# Onsager's bound, improved by the squares of the random-phase approximation: 7 electrons in 6 orbitals of CN at 1.00 Å

CN, with its nuclei 1.00 Å apart along z. We keep 7 electrons in 6 localized ROHF/cc-pVDZ orbitals of the doublet, and freeze the other 6. Filled in the mean field: 1 = sp(N), 2 = πx(C–N), 3 = πy(C–N). Half filled: 4 = sp(C). Empty: 5 = πx*(C–N), 6 = πy*(C–N). The exchange integrals (pq|pq) listed below are rounded up, to keep the repulsion positive.

H = Σ h_pq E_pq + ½ Σ (pq|rs) (E_pq E_rs − δ_qr E_ps), where E_pq = a†_p↑ a_q↑ + a†_p↓ a_q↓. It is defined by these rounded integrals, in units of 5 millihartree, with h_pq = h_qp and (pq|rs) = (qp|rs) = (rs|pq). Any others are zero.
h11 = −721, h22 = −716, h33 = −716, h44 = −605, h55 = −613, h66 = −613, h14 = −17, h25 = 56, h36 = 56
(11|11) = 149, (11|22) = 101, (11|33) = 101, (11|44) = 64, (11|55) = 104, (11|66) = 104, (22|22) = 115, (22|33) = 106, (22|44) = 90, (22|55) = 112, (22|66) = 104, (33|33) = 115, (33|44) = 90, (33|55) = 104, (33|66) = 112, (44|44) = 136, (44|55) = 98, (44|66) = 98, (55|55) = 116, (55|66) = 107, (66|66) = 116
(12|12) = 7, (13|13) = 7, (14|14) = 4, (15|15) = 12, (16|16) = 12, (23|23) = 5, (24|24) = 5, (25|25) = 30, (26|26) = 4, (34|34) = 5, (35|35) = 4, (36|36) = 30, (45|45) = 10, (46|46) = 10, (56|56) = 5
(11|14) = 13, (11|25) = −31, (11|36) = −31, (22|14) = 3, (22|25) = −7, (22|36) = −6, (33|14) = 3, (33|25) = −6, (33|36) = −7, (44|14) = −9, (44|25) = 22, (44|36) = 22, (55|14) = 2, (55|25) = −5, (55|36) = −5, (66|14) = 2, (66|25) = −5, (66|36) = −5
(12|15) = −7, (12|24) = −1, (12|45) = −2, (13|16) = −7, (13|34) = −1, (13|46) = −2, (14|25) = −8, (14|36) = −8, (15|24) = −2, (15|45) = −3, (16|34) = −2, (16|46) = −3, (23|56) = 4, (24|45) = 6, (25|36) = 24, (26|35) = 3, (34|46) = 6

Proved bounds are rounded outwards, the gaps between them come from the printed numbers, and a number after “at most” is rounded up. Means, estimates and other approximate numbers below are rounded one at a time, so a list of them can miss its exact total in the last digit, and one that shows as zero may just be small. The bounds and gains that are used to compare choices come from unrounded coefficients, so a proof with rounded ones can differ from them. Choices that are combined are tuned again together, so their gains do not simply add.

The aim is to bound the lowest energy E of 7 electrons from below, by writing H as nonnegative operators plus a one-electron operator. Write E12 for E_pq with p = 1 and q = 2, n1 = E11, T12 = E12 + E21 and |A|² = A†A.

## The repulsion as a sum of squares

Measure the densities from their mean-field values: δn1 = n1 − 2, δn2 = n2 − 2, δn3 = n3 − 2, δn4 = n4 − 1, δn5 = n5 and δn6 = n6. Let X_pq be δn_p for p = q and T_pq for p < q, and W = ½ Σ (pq|rs) X_pq X_rs, summed over p ≤ q and r ≤ s. Then H − W = Σ h_pq E_pq + J − S. Here J is the mean field's Hartree potential less its Hartree energy, and S = ½ Σ (pr|rq) E_pq is the self-interaction:
J = −2546 + 766 n1 + 734 n2 + 734 n3 + 624 n4 + 738 n5 + 738 n6 + 29 T14 − 66 T25 − 66 T36
S = 95.5 n1 + 83 n2 + 83 n3 + 85 n4 + 88.5 n5 + 88.5 n6 − 2 T14 − 6.5 T25 − 6.5 T36

Completing the square in each X in turn (a Cholesky factorization) writes W as a sum of squares of Hermitian operators, whose weights are all positive: δn1 75, δn2 23, δn3 8.1, δn4 28, δn5 2.0, δn6 1.4, T12 3.5, T13 3.5, T14 0.44, T15 2.5, T16 2.5, T23 2.5, T24 1.5, T25 5.7, T26 2.0, T34 1.5, T35 0.88, T36 4.2, T45 1.0, T46 1.0, T56 0.90. Dropping W, as Onsager did, leaves
H ≥ −2546 − 50.5 n1 − 65 n2 − 65 n3 − 66 n4 + 36.5 n5 + 36.5 n6 + 14 T14 − 3.5 T25 − 3.5 T36
A one-electron operator is least when the lowest eigenvectors of its matrix are filled with two electrons each. Its eigenvalues, rounded down, are −74.26, −65.13, −65.13, −42.25, 36.62 and 36.62, so E ≥ −2546 − 2·74.26 − 2·65.13 − 2·65.13 − 42.25 = −2997.29. Here and below, weights and slacks are shown rounded, but the weights' signs and the bounds on the eigenvalues were checked in exact arithmetic.

## A trial state

H is small enough to diagonalize numerically, so we use the ground state and its energy to choose a short trial state, allowing up to seven configurations and 26 determinants in all. For an upper bound, mix these configurations, where |22↑↓0↑⟩ means a†_1↑ a†_1↓ a†_2↑ a†_2↓ a†_3↑ a†_4↓ a†_6↑ acting on the vacuum, and so on:
φ1 = |222↑00⟩
φ2 = |220↑02⟩ + |202↑20⟩
φ3 = |2↑↑↑↓↓⟩ + |2↑↓↑↑↓⟩ − 2|2↑↓↑↓↑⟩ − 2|2↓↑↑↑↓⟩ + |2↓↑↑↓↑⟩ + |2↓↓↑↑↑⟩
φ4 = |22↑↑0↓⟩ − 2|22↑↓0↑⟩ + |22↓↑0↑⟩ + |2↑2↑↓0⟩ − 2|2↑2↓↑0⟩ + |2↓2↑↑0⟩
φ5 = |022↑20⟩ + |022↑02⟩
φ6 = |↑2↑20↓⟩ − 2|↑2↓20↑⟩ + |↓2↑20↑⟩ + |↑↑22↓0⟩ − 2|↑↓22↑0⟩ + |↓↑22↑0⟩
φ7 = |↑22200⟩
The determinant |222↑00⟩ has the energy −2·721 − 2·716 − 2·716 − 605 + 149 + 115 + 115 + 4·101 + 4·101 + 2·64 + 4·106 + 2·90 + 2·90 − 2·7 − 2·7 − 4 − 2·5 − 5 − 5 = −2864. By the Slater–Condon rules, the lower triangle of ⟨φi|H + 2864|φj⟩ is
φ1: 0
φ2: 60, 428
φ3: −144, −240, 2964
φ4: −36, 36, −36, 1014
φ5: 24, 14, 0, 0, 532
φ6: 48, 36, −120, −12, −12, 2634
φ7: −1, 0, 0, 12, 6, 306, 63
Take ψ = 200 φ1 − 22 φ2 + 7 φ3 + 7 φ4 − 8 φ5 − 5 φ6 + 23 φ7. Then ⟨ψ|H + 2864|ψ⟩ = −666993 and ⟨ψ|ψ⟩ = 43101, so E ≤ −2864 − 666993/43101 ≤ −2879.47.

## Where the slack is

Dropping W treats every X as if it could stay at zero. But in |222↑00⟩ a transition density T_ia, from an orbital i to an emptier orbital a, has ⟨T_ia²⟩ = n_i − n_a, so the loss should be near ½ Σ (n_i − n_a)(ia|ia) = 0.5·4 + 12 + 12 + 0.5·5 + 30 + 4 + 0.5·5 + 4 + 30 + 0.5·10 + 0.5·10 = 109. The bounds are in fact about 117.82 apart, of which ⟨W⟩ in ψ is 86.63, and 31.19 is the one-electron operator's mean in ψ above its minimum.

## Squares that nearly vanish on the ground state

The de-excitation E_ia gives zero on the mean-field state, so a square built around it wastes little. With a little T_ia added, w E_ia + c T_ia = (w + c) E_ia + c E_ai has the form of an annihilation operator of the random-phase approximation. For any C = Σ c_pq X_pq and w > 0,
|w E_ia + C|²/w = w E_ai E_ia + ½ (T_ia C + C T_ia) + C²/w + ½ [E_ai − E_ia, C].
The two middle terms come out of W. The commutator is a one-electron operator, by [E_pq, E_rs] = δ_qr E_ps − δ_ps E_rq. The first term has to be paid for by the gap between the two orbitals' levels, which are the coefficients of n_i and n_a in the bound on H above. The operator E_ai E_ia is at most 2, and vanishes if a is empty or i is full, so for any split w = u + v with u, v ≥ 0,
2u (2 − n_i) + 2v n_a − w E_ai E_ia ≥ 0.
Subtracting this from H raises level i by 2u and lowers level a by 2v. For an estimate take C = c T_ia alone. It uses up the term ½ K T_ia² of W, where K = (ia|ia), when c + c²/w = K/2, and its commutator c (n_a − n_i) then gains c for each electron that i has more than a. The levels meet when 2w + 2c reaches their gap Δ, which gives c = KΔ/(2K + 2Δ).

| excitation i → a | K | Δ | c | w | estimated gain |
| --- | --- | --- | --- | --- | --- |
| 1 → 4 | 4 | −15.5 | none | none | none |
| 1 → 5 | 12 | 87 | 5.27 | 38.2 | 10.5 |
| 1 → 6 | 12 | 87 | 5.27 | 38.2 | 10.5 |
| 2 → 4 | 5 | −1 | none | none | none |
| 2 → 5 | 30 | 101.5 | 11.6 | 39.2 | 23.2 |
| 2 → 6 | 4 | 101.5 | 1.92 | 48.8 | 3.8 |
| 3 → 4 | 5 | −1 | none | none | none |
| 3 → 5 | 4 | 101.5 | 1.92 | 48.8 | 3.8 |
| 3 → 6 | 30 | 101.5 | 11.6 | 39.2 | 23.2 |
| 4 → 5 | 10 | 102.5 | 4.6 | 46.7 | 4.6 |
| 4 → 6 | 10 | 102.5 | 4.6 | 46.7 | 4.6 |

Excitations that share an orbital have to share its distance from the Fermi level, so begin with the best set that share none, leaving out any that gains under a tenth as much as the largest. That is 2 → 5 and 3 → 6, for an estimated gain of 46.4. Once T_ia² is used up, W can stay positive only if its other terms with T_ia go too. So each further X_pq enters C with about (ia|pq)/(1 + 2c/w), less whatever any other squares already take of that coupling. Since all the levels have to fit around one Fermi level, we take w and its split into u and v from a numerical optimization of every coefficient, and then tune them to suit this rule for C.

For 2 → 5 take u = 4.2 and v = 29:
16.8 − 8.4 n2 + 58 n5 − 33.2 E52E25 ≥ 0
|33.2 E25 + C25|²/33.2 ≥ 0, with C25 = 10.19 T25 − 15 δn1 − 3.6 δn2 − 2.7 δn3 + 10.7 δn4 − 2.4 δn5 − 2.4 δn6 − 3.9 T14 + 7.43 T36
½ [E52 − E25, C25] = −10.19 n2 + 10.19 n5 − 0.6 T25

For 3 → 6 take u = 4.2 and v = 29:
16.8 − 8.4 n3 + 58 n6 − 33.2 E63E36 ≥ 0
|33.2 E36 + C36|²/33.2 ≥ 0, with C36 = 10.19 T36 − 15 δn1 − 2.7 δn2 − 3.6 δn3 + 10.7 δn4 − 2.4 δn5 − 2.4 δn6 − 3.9 T14 + 7.43 T25
½ [E63 − E36, C36] = −10.19 n3 + 10.19 n6 − 0.6 T36

Subtract all these nonnegative operators from H. An exact Cholesky factorization confirms that what remains of W is still a sum of squares. Its terms in the T_ia² are roughly
1.1 T14² + 6.0 T15² + 6.0 T16² + 2.5 T24² + 0.020 T25² + 2.0 T26² + 2.5 T34² + 2.0 T35² + 0.020 T36² + 5.0 T45² + 5.0 T46²
Dropping it leaves
H ≥ −2579.6 − 50.5 n1 − 46.41 n2 − 46.41 n3 − 66 n4 − 31.69 n5 − 31.69 n6 + 14 T14 − 2.9 T25 − 2.9 T36
Its eigenvalues, rounded down, are −74.26, −46.97, −46.97, −42.25, −31.14 and −31.14, so E ≥ −2579.6 − 2·74.26 − 2·46.97 − 2·46.97 − 42.25 = −2958.25.

The lower bound is at most 78.78 below the upper bound. Evaluating each nonnegative part in ψ shows where that slack lies.

| part | slack |
| --- | --- |
| the bound on E52E25 | 1.66 |
| the square for 2 → 5 | 2.31 |
| the bound on E63E36 | 1.66 |
| the square for 3 → 6 | 2.31 |
| what remains of W | 46.41 |
| the one-electron part | 24.43 |

## What to add next

- A square for another excitation takes its exchange integral out of W, but competes for the same gaps.
- The bound on E_ai E_ia is loose when both electrons have moved from i to a. Squares of pair operators can put that slack to use. A plain square leaves a loss of K − 2c = K²/(K + Δ), which is roughly twice the pair's true correlation energy, so they should win back about half of that.
- Any sum q of the δn is an integer, so q(q + 1) ≥ 0 and q(q − 1) ≥ 0. Subtracting a multiple of the first spends some of W to lower those orbitals' levels, and of the second to raise them, which can leave more room for u and v.
- A leftover term in T_ia lets the one-electron part mix i and a without paying any repulsion. Centring the squares on another density adds that density's potential, which can cancel the term.

With every coefficient optimized numerically, the inequalities used so far would give about −2957.92. The table has a selection of candidates. Of the other excitations, we try only the five with the largest estimated gains. The last column is how much each candidate would add to that, optimized in the same way (computed, not proved).

| candidate | evidence | gain |
| --- | --- | --- |
| a square for 1 → 5 | what remains of W's T15² term is 10.7 in ψ, and level 5 is now 18.8 above level 1 | 5.75 |
| a square for 1 → 6 | what remains of W's T16² term is 10.7 in ψ, and level 6 is now 18.8 above level 1 | 5.75 |
| a square for 2 → 6 | what remains of W's T26² term is 3.8 in ψ, and level 6 is now 14.7 above level 2 | 2.20 |
| a square for 4 → 5 | what remains of W's T45² term is 5.1 in ψ, and level 5 is now 34.3 above level 4 | 4.34 |
| a square for 4 → 6 | what remains of W's T46² term is 5.1 in ψ, and level 6 is now 34.3 above level 4 | 4.34 |
| pair squares for 2 → 5 | ½ K²/(K + Δ) ≈ 3.42 | 2.05 |
| pair squares for 3 → 6 | ½ K²/(K + Δ) ≈ 3.42 | 2.05 |
| a downward shift of levels 2 and 5 | now at −46.4 and −31.7 | 0.00 |
| an upward shift of levels 2 and 5 | now at −46.4 and −31.7 | 0.00 |
| a downward shift of levels 3 and 6 | now at −46.4 and −31.7 | 0.00 |
| an upward shift of level 4 | now at −66.0 | 6.17 |
| new centres | T14 has the coefficient 14.0, and level 4 is now 15.5 below level 1 | 18.64 |

Go through the best candidates in order of gain, keeping each that still adds enough to those already kept, up to three now and two more in a second and last round. What counts as enough is set afresh in each round, from its best gain and the distance to the upper bound. Take new centres, a square for 1 → 5 and a square for 1 → 6, for a bound of about −2926.51. We also tried an upward shift of level 4 on top of the first, but the gain was only 1.39.

After that the others would add: a square for 2 → 6, 2.00; a square for 4 → 5, 2.59; a square for 4 → 6, 2.59; pair squares for 2 → 5, 1.78; pair squares for 3 → 6, 1.78; a downward shift of levels 2 and 5, 0.00; an upward shift of levels 2 and 5, 0.00; a downward shift of levels 3 and 6, 0.00; an upward shift of level 4, 1.65. None of these is much more than a tenth of the distance to the upper bound, so stop there.

## The improved proof

Start again from Onsager's form of H, with new weights and with operators D in place of the C. The weights are found as before, and the D follow the same rule as the C. With that rule and the rounding, the proof can fall short of the optimized bound.

For 2 → 5 take u = 5.6 and v = 24:
22.4 − 11.2 n2 + 48 n5 − 29.6 E52E25 ≥ 0
|29.6 E25 + D25|²/29.6 ≥ 0, with D25 = 9.92 T25 − 14.4 δn1 − 3.4 δn2 − 2.6 δn3 + 10.2 δn4 − 2.3 δn5 − 2.3 δn6 − 3.7 T14 + 7.17 T36
½ [E52 − E25, D25] = −9.92 n2 + 9.92 n5 − 0.55 T25

For 3 → 6 take u = 5.6 and v = 24.1:
22.4 − 11.2 n3 + 48.2 n6 − 29.7 E63E36 ≥ 0
|29.7 E36 + D36|²/29.7 ≥ 0, with D36 = 9.93 T36 − 14.4 δn1 − 2.6 δn2 − 3.4 δn3 + 10.2 δn4 − 2.3 δn5 − 2.3 δn6 − 3.7 T14 + 7.2 T25
½ [E63 − E36, D36] = −9.93 n3 + 9.93 n6 − 0.55 T36

For 1 → 5 take u = 0 and v = 10.1:
20.2 n5 − 10.1 E51E15 ≥ 0
|10.1 E15 + D15|²/10.1 ≥ 0, with D15 = 4.22 T15 − 3.8 T12 − 1.1 T24 − 1.6 T45
½ [E51 − E15, D15] = −4.22 n1 + 4.22 n5 + 0.8 T14 − 1.9 T25

For 1 → 6 take u = 0 and v = 10.1:
20.2 n6 − 10.1 E61E16 ≥ 0
|10.1 E16 + D16|²/10.1 ≥ 0, with D16 = 4.22 T16 − 3.8 T13 − 1.1 T34 − 1.6 T46
½ [E61 − E16, D16] = −4.22 n1 + 4.22 n6 + 0.8 T14 − 1.9 T36

To recentre, replace each X by X − x in the D and in what remains of W, and each E_ia in its square by E_ia − x_ia/2. These squares stay nonnegative, and the commutators don't change. The x are tuned numerically along with the weights, and x_ia tends to have the opposite sign to the leftover coefficient of T_ia:
−0.24 for δn1, −0.08 for δn2, −0.06 for δn3, 0.26 for δn4, 0.08 for δn5, 0.08 for δn6, −0.88 for T14, −0.28 for T25, −0.28 for T36
The old squares minus the new ones is linear in the X, and joins the one-electron part. It is Σ (pq|rs) x_pq (X_rs − ½ x_rs) + ½ Σ w x_ia (T_ia − ½ x_ia). That comes to
−10.81088 − 10.7 n1 + 1.88 n2 + 2.06 n3 + 18.68 n4 + 4.2 n5 + 4.36 n6 − 4.6 T14 + 1.056 T25 + 1.022 T36

Subtract all these nonnegative operators from H. An exact Cholesky factorization confirms that what remains of W is still a sum of squares. Its terms in the T_ia² are roughly
1.1 T14² + 0.017 T15² + 0.017 T16² + 2.4 T24² + 0.010 T25² + 2.0 T26² + 2.4 T34² + 2.0 T35² + 0.013 T36² + 4.7 T45² + 4.7 T46²
Dropping it leaves
H ≥ −2601.61088 − 52.76 n1 − 42 n2 − 41.81 n3 − 47.32 n4 − 41.64 n5 − 41.69 n6 + 7.8 T14 + 0.006 T25 − 0.028 T36
Its eigenvalues, rounded down, are −58.31, −42.01, −41.82, −41.78, −41.69 and −41.64, so E ≥ −2601.61088 − 2·58.31 − 2·42.01 − 2·41.82 − 41.78 = −2927.67088.

The lower bound is at most 48.21 below the upper bound. Evaluating each nonnegative part in ψ shows where that slack lies.

| part | slack |
| --- | --- |
| the bound on E52E25 | 1.46 |
| the square for 2 → 5 | 2.68 |
| the bound on E63E36 | 1.47 |
| the square for 3 → 6 | 2.67 |
| the bound on E51E15 | 0.97 |
| the square for 1 → 5 | 3.18 |
| the bound on E61E16 | 0.97 |
| the square for 1 → 6 | 3.18 |
| what remains of W | 27.42 |
| the one-electron part | 4.20 |
| rounding of the total and of the rows above | 0.01 |

## Result

So, rounding outwards, −2927.68 ≤ E ≤ −2879.47 is proved for this Hamiltonian. The window is 48.21 wide (about 241 millihartree), against the 15.47 by which the upper bound lies below the mean-field determinant. Diagonalizing in floating point gives E ≈ −2880.70, which isn't part of the proof.

# The same method for 7 electrons in 6 orbitals of CN at 1.14 Å

CN, with its nuclei 1.14 Å apart along z. We keep 7 electrons in 6 localized ROHF/cc-pVDZ orbitals of the doublet, and freeze the other 6. Filled in the mean field: 1 = sp(N), 2 = πx(C–N), 3 = πy(C–N). Half filled: 4 = sp(C). Empty: 5 = πx*(C–N), 6 = πy*(C–N). The exchange integrals (pq|pq) listed below are rounded up, to keep the repulsion positive.

H = Σ h_pq E_pq + ½ Σ (pq|rs) (E_pq E_rs − δ_qr E_ps), where E_pq = a†_p↑ a_q↑ + a†_p↓ a_q↓. It is defined by these rounded integrals, in units of 5 millihartree, with h_pq = h_qp and (pq|rs) = (qp|rs) = (rs|pq). Any others are zero.
h11 = −717, h22 = −675, h33 = −675, h44 = −589, h55 = −602, h66 = −602, h14 = −13, h25 = 60, h36 = 60
(11|11) = 149, (11|22) = 97, (11|33) = 97, (11|44) = 63, (11|55) = 100, (11|66) = 100, (22|22) = 108, (22|33) = 99, (22|44) = 86, (22|55) = 106, (22|66) = 99, (33|33) = 108, (33|44) = 86, (33|55) = 99, (33|66) = 106, (44|44) = 131, (44|55) = 96, (44|66) = 96, (55|55) = 111, (55|66) = 103, (66|66) = 111
(12|12) = 9, (13|13) = 9, (14|14) = 7, (15|15) = 13, (16|16) = 13, (23|23) = 5, (24|24) = 5, (25|25) = 31, (26|26) = 4, (34|34) = 5, (35|35) = 4, (36|36) = 31, (45|45) = 9, (46|46) = 9, (56|56) = 5
(11|14) = 17, (11|25) = −33, (11|36) = −33, (22|14) = 2, (22|25) = −8, (22|36) = −7, (33|14) = 2, (33|25) = −7, (33|36) = −8, (44|14) = −12, (44|25) = 21, (44|36) = 21, (55|25) = −4, (55|36) = −4, (66|25) = −4, (66|36) = −4
(12|15) = −9, (12|24) = −1, (12|45) = −2, (13|16) = −9, (13|34) = −1, (13|46) = −2, (14|25) = −10, (14|36) = −10, (15|24) = −2, (15|45) = −2, (16|34) = −2, (16|46) = −2, (23|56) = 4, (24|45) = 5, (25|36) = 25, (26|35) = 3, (34|46) = 5

The aim is to bound the lowest energy E of 7 electrons from below, by writing H as nonnegative operators plus a one-electron operator.

## The repulsion as a sum of squares

Measure the densities from their mean-field values: δn1 = n1 − 2, δn2 = n2 − 2, δn3 = n3 − 2, δn4 = n4 − 1, δn5 = n5 and δn6 = n6. Then H − W = Σ h_pq E_pq + J − S.
J = −2437.5 + 749 n1 + 694 n2 + 694 n3 + 601 n4 + 706 n5 + 706 n6 + 30 T14 − 75 T25 − 75 T36
S = 100 n1 + 81 n2 + 81 n3 + 83 n4 + 86.5 n5 + 86.5 n6 − 0.5 T14 − 8 T25 − 8 T36

Completing the square in each X in turn (a Cholesky factorization) writes W as a sum of squares of Hermitian operators, whose weights are all positive: δn1 75, δn2 22, δn3 8.1, δn4 27, δn5 1.9, δn6 1.7, T12 4.5, T13 4.5, T14 0.56, T15 2.0, T16 2.0, T23 2.5, T24 1.3, T25 5.6, T26 2.0, T34 1.3, T35 0.88, T36 4.2, T45 1.7, T46 1.7, T56 0.90. Dropping W, as Onsager did, leaves
H ≥ −2437.5 − 68 n1 − 62 n2 − 62 n3 − 71 n4 + 17.5 n5 + 17.5 n6 + 17.5 T14 − 7 T25 − 7 T36
Its eigenvalues, rounded down, are −87.07, −62.62, −62.62, −51.94, 18.11 and 18.11, so E ≥ −2437.5 − 2·87.07 − 2·62.62 − 2·62.62 − 51.94 = −2914.06.

## A trial state

H is small enough to diagonalize numerically, so we use the ground state and its energy to choose a short trial state, allowing up to seven configurations and 26 determinants in all. For an upper bound, mix these configurations, where |2↑2↓↑0⟩ means a†_1↑ a†_1↓ a†_2↑ a†_3↑ a†_3↓ a†_4↓ a†_5↑ acting on the vacuum, and so on:
φ1 = |222↑00⟩
φ2 = |220↑02⟩ + |202↑20⟩
φ3 = |2↑↑↑↓↓⟩ + |2↑↓↑↑↓⟩ − 2|2↑↓↑↓↑⟩ − 2|2↓↑↑↑↓⟩ + |2↓↑↑↓↑⟩ + |2↓↓↑↑↑⟩
φ4 = |22↑↑0↓⟩ − 2|22↑↓0↑⟩ + |22↓↑0↑⟩ + |2↑2↑↓0⟩ − 2|2↑2↓↑0⟩ + |2↓2↑↑0⟩
φ5 = |022↑20⟩ + |022↑02⟩
φ6 = |↑2↑20↓⟩ − 2|↑2↓20↑⟩ + |↓2↑20↑⟩ + |↑↑22↓0⟩ − 2|↑↓22↑0⟩ + |↓↑22↑0⟩
φ7 = |↑22200⟩
The determinant |222↑00⟩ has the energy −2·717 − 2·675 − 2·675 − 589 + 149 + 108 + 108 + 4·97 + 4·97 + 2·63 + 4·99 + 2·86 + 2·86 − 2·9 − 2·9 − 7 − 2·5 − 5 − 5 = −2779. By the Slater–Condon rules, the lower triangle of ⟨φi|H + 2779|φj⟩ is
φ1: 0
φ2: 62, 342
φ3: −150, −252, 2448
φ4: −30, 30, −30, 732
φ5: 26, 18, 0, 0, 542
φ6: 60, 48, −156, −12, −12, 2574
φ7: −2, 0, 0, 12, 4, 306, 74
Take ψ = 200 φ1 − 26 φ2 + 8 φ3 + 7 φ4 − 8 φ5 − 6 φ6 + 23 φ7. Then ⟨ψ|H + 2779|ψ⟩ = −818386 and ⟨ψ|ψ⟩ = 43797, so E ≤ −2779 − 818386/43797 ≤ −2797.68.

## Where the slack is

Dropping W treats every X as if it could stay at zero. But in |222↑00⟩ a transition density T_ia, from an orbital i to an emptier orbital a, has ⟨T_ia²⟩ = n_i − n_a, so the loss should be near ½ Σ (n_i − n_a)(ia|ia) = 0.5·7 + 13 + 13 + 0.5·5 + 31 + 4 + 0.5·5 + 4 + 31 + 0.5·9 + 0.5·9 = 113.5. The bounds are in fact about 116.38 apart, of which ⟨W⟩ in ψ is 88.04, and 28.33 is the one-electron operator's mean in ψ above its minimum. Rounding accounts for the remaining 0.01.

## Squares that nearly vanish on the ground state

| excitation i → a | K | Δ | c | w | estimated gain |
| --- | --- | --- | --- | --- | --- |
| 1 → 4 | 7 | −3 | none | none | none |
| 1 → 5 | 13 | 85.5 | 5.64 | 37.1 | 11.3 |
| 1 → 6 | 13 | 85.5 | 5.64 | 37.1 | 11.3 |
| 2 → 4 | 5 | −9 | none | none | none |
| 2 → 5 | 31 | 79.5 | 11.15 | 28.6 | 22.3 |
| 2 → 6 | 4 | 79.5 | 1.904 | 37.8 | 3.8 |
| 3 → 4 | 5 | −9 | none | none | none |
| 3 → 5 | 4 | 79.5 | 1.904 | 37.8 | 3.8 |
| 3 → 6 | 31 | 79.5 | 11.15 | 28.6 | 22.3 |
| 4 → 5 | 9 | 88.5 | 4.1 | 40.2 | 4.1 |
| 4 → 6 | 9 | 88.5 | 4.1 | 40.2 | 4.1 |

Excitations that share an orbital have to share its distance from the Fermi level, so begin with the best set that share none, leaving out any that gains under a tenth as much as the largest. That is 2 → 5 and 3 → 6, for an estimated gain of 44.6. Once T_ia² is used up, W can stay positive only if its other terms with T_ia go too. So each further X_pq enters C with about (ia|pq)/(1 + 2c/w), less whatever any other squares already take of that coupling.

For 2 → 5 take u = 0.5 and v = 19:
2 − n2 + 38 n5 − 19.5 E52E25 ≥ 0
|19.5 E25 + C25|²/19.5 ≥ 0, with C25 = 9.1 T25 − 12.7 δn1 − 3.3 δn2 − 2.5 δn3 + 8.1 δn4 − 1.5 δn5 − 1.5 δn6 − 3.9 T14 + 6.46 T36
½ [E52 − E25, C25] = −9.1 n2 + 9.1 n5 − 0.9 T25

For 3 → 6 take u = 0.5 and v = 19:
2 − n3 + 38 n6 − 19.5 E63E36 ≥ 0
|19.5 E36 + C36|²/19.5 ≥ 0, with C36 = 9.1 T36 − 12.7 δn1 − 2.5 δn2 − 3.3 δn3 + 8.1 δn4 − 1.5 δn5 − 1.5 δn6 − 3.9 T14 + 6.46 T25
½ [E63 − E36, C36] = −9.1 n3 + 9.1 n6 − 0.9 T36

Subtract all these nonnegative operators from H. An exact Cholesky factorization confirms that what remains of W is still a sum of squares. Its terms in the T_ia² are roughly
1.9 T14² + 6.5 T15² + 6.5 T16² + 2.5 T24² + 0.013 T25² + 2.0 T26² + 2.5 T34² + 2.0 T35² + 0.013 T36² + 4.5 T45² + 4.5 T46²
Dropping it leaves
H ≥ −2441.5 − 68 n1 − 51.9 n2 − 51.9 n3 − 71 n4 − 29.6 n5 − 29.6 n6 + 17.5 T14 − 6.1 T25 − 6.1 T36
Its eigenvalues, rounded down, are −87.07, −53.46, −53.46, −51.94, −28.05 and −28.05, so E ≥ −2441.5 − 2·87.07 − 2·53.46 − 2·53.46 − 51.94 = −2881.42.

The lower bound is at most 83.74 below the upper bound.

| part | slack |
| --- | --- |
| the bound on E52E25 | 1.19 |
| the square for 2 → 5 | 3.95 |
| the bound on E63E36 | 1.19 |
| the square for 3 → 6 | 3.95 |
| what remains of W | 48.54 |
| the one-electron part | 24.91 |
| rounding of the total and of the rows above | 0.01 |

## What to add next

With every coefficient optimized numerically, the inequalities used so far would give about −2881.04. The table has a selection of candidates. Of the other excitations, we try only the five with the largest estimated gains. The last column is how much each candidate would add to that, optimized in the same way (computed, not proved).

| candidate | evidence | gain |
| --- | --- | --- |
| a square for 1 → 5 | what remains of W's T15² term is 11.5 in ψ, and level 5 is now 38.4 above level 1 | 6.29 |
| a square for 1 → 6 | what remains of W's T16² term is 11.5 in ψ, and level 6 is now 38.4 above level 1 | 6.29 |
| a square for 2 → 6 | what remains of W's T26² term is 3.8 in ψ, and level 6 is now 22.3 above level 2 | 1.74 |
| a square for 4 → 5 | what remains of W's T45² term is 4.6 in ψ, and level 5 is now 41.4 above level 4 | 2.59 |
| a square for 4 → 6 | what remains of W's T46² term is 4.6 in ψ, and level 6 is now 41.4 above level 4 | 2.59 |
| pair squares for 2 → 5 | ½ K²/(K + Δ) ≈ 4.35 | 2.46 |
| pair squares for 3 → 6 | ½ K²/(K + Δ) ≈ 4.35 | 2.46 |
| a downward shift of levels 2 and 5 | now at −51.9 and −29.6 | 0.00 |
| an upward shift of levels 2 and 5 | now at −51.9 and −29.6 | 0.00 |
| a downward shift of levels 3 and 6 | now at −51.9 and −29.6 | 0.00 |
| an upward shift of level 4 | now at −71.0 | 4.63 |
| new centres | T14 has the coefficient 17.5, and level 4 is now 3.0 below level 1 | 21.87 |

Take new centres, a square for 1 → 5 and a square for 1 → 6, for a bound of about −2846.68.

After that the others would add: a square for 2 → 6, 1.74; a square for 4 → 5, 1.81; a square for 4 → 6, 1.81; pair squares for 2 → 5, 2.06; pair squares for 3 → 6, 2.06; a downward shift of levels 2 and 5, 0.00; an upward shift of levels 2 and 5, 0.00; a downward shift of levels 3 and 6, 0.00; an upward shift of level 4, 1.26. None of these is much more than a tenth of the distance to the upper bound, so stop there.

## The improved proof

Start again from Onsager's form of H, with new weights and with operators D in place of the C.

For 2 → 5 take u = 0.2 and v = 20.6:
0.8 − 0.4 n2 + 41.2 n5 − 20.8 E52E25 ≥ 0
|20.8 E25 + D25|²/20.8 ≥ 0, with D25 = 9.26 T25 − 13.1 δn1 − 3.4 δn2 − 2.6 δn3 + 8.3 δn4 − 1.6 δn5 − 1.6 δn6 − 4 T14 + 6.61 T36
½ [E52 − E25, D25] = −9.26 n2 + 9.26 n5 − 0.9 T25

For 3 → 6 take u = 0.2 and v = 20.6:
0.8 − 0.4 n3 + 41.2 n6 − 20.8 E63E36 ≥ 0
|20.8 E36 + D36|²/20.8 ≥ 0, with D36 = 9.26 T36 − 13.1 δn1 − 2.6 δn2 − 3.4 δn3 + 8.3 δn4 − 1.6 δn5 − 1.6 δn6 − 4 T14 + 6.61 T25
½ [E63 − E36, D36] = −9.26 n3 + 9.26 n6 − 0.9 T36

For 1 → 5 take u = 0 and v = 8.7:
17.4 n5 − 8.7 E51E15 ≥ 0
|8.7 E15 + D15|²/8.7 ≥ 0, with D15 = 4.33 T15 − 4.5 T12 − T24 − T45
½ [E51 − E15, D15] = −4.33 n1 + 4.33 n5 + 0.5 T14 − 2.25 T25

For 1 → 6 take u = 0 and v = 8.7:
17.4 n6 − 8.7 E61E16 ≥ 0
|8.7 E16 + D16|²/8.7 ≥ 0, with D16 = 4.33 T16 − 4.5 T13 − T34 − T46
½ [E61 − E16, D16] = −4.33 n1 + 4.33 n6 + 0.5 T14 − 2.25 T36

To recentre, replace each X by X − x in the D and in what remains of W, and each E_ia in its square by E_ia − x_ia/2. The x are tuned numerically along with the weights, and x_ia tends to have the opposite sign to the leftover coefficient of T_ia:
−0.16 for δn1, −0.12 for δn2, −0.12 for δn3, 0.16 for δn4, 0.12 for δn5, 0.12 for δn6, −0.76 for T14, −0.2 for T25, −0.2 for T36
The old squares minus the new ones is linear in the X, and joins the one-electron part. It is Σ (pq|rs) x_pq (X_rs − ½ x_rs) + ½ Σ w x_ia (T_ia − ½ x_ia). That comes to
9.4648 − 12.76 n1 − 0.52 n2 − 0.52 n3 + 14 n4 + 2.04 n5 + 2.04 n6 − 6.44 T14 + 3.8 T25 + 3.8 T36

Subtract all these nonnegative operators from H. An exact Cholesky factorization confirms that what remains of W is still a sum of squares. Its terms in the T_ia² are roughly
2.0 T14² + 0.015 T15² + 0.015 T16² + 2.4 T24² + 0.017 T25² + 2.0 T26² + 2.4 T34² + 2.0 T35² + 0.017 T36² + 4.4 T45² + 4.4 T46²
Dropping it leaves
H ≥ −2429.6352 − 72.1 n1 − 52.86 n2 − 52.86 n3 − 57 n4 − 52.65 n5 − 52.65 n6 + 10.06 T14 − 0.05 T25 − 0.05 T36
Its eigenvalues, rounded down, are −77.13, −52.88, −52.88, −52.64, −52.64 and −51.98, so E ≥ −2429.6352 − 2·77.13 − 2·52.88 − 2·52.88 − 52.64 = −2848.0552.

The lower bound is at most 50.38 below the upper bound.

| part | slack |
| --- | --- |
| the bound on E52E25 | 1.28 |
| the square for 2 → 5 | 3.67 |
| the bound on E63E36 | 1.28 |
| the square for 3 → 6 | 3.67 |
| the bound on E51E15 | 1.07 |
| the square for 1 → 5 | 3.82 |
| the bound on E61E16 | 1.07 |
| the square for 1 → 6 | 3.82 |
| what remains of W | 26.44 |
| the one-electron part | 4.25 |
| rounding of the total and of the rows above | 0.01 |

## Result

So, rounding outwards, −2848.06 ≤ E ≤ −2797.68 is proved for this Hamiltonian. The window is 50.38 wide (about 252 millihartree), against the 18.68 by which the upper bound lies below the mean-field determinant. Diagonalizing in floating point gives E ≈ −2799.25, which isn't part of the proof.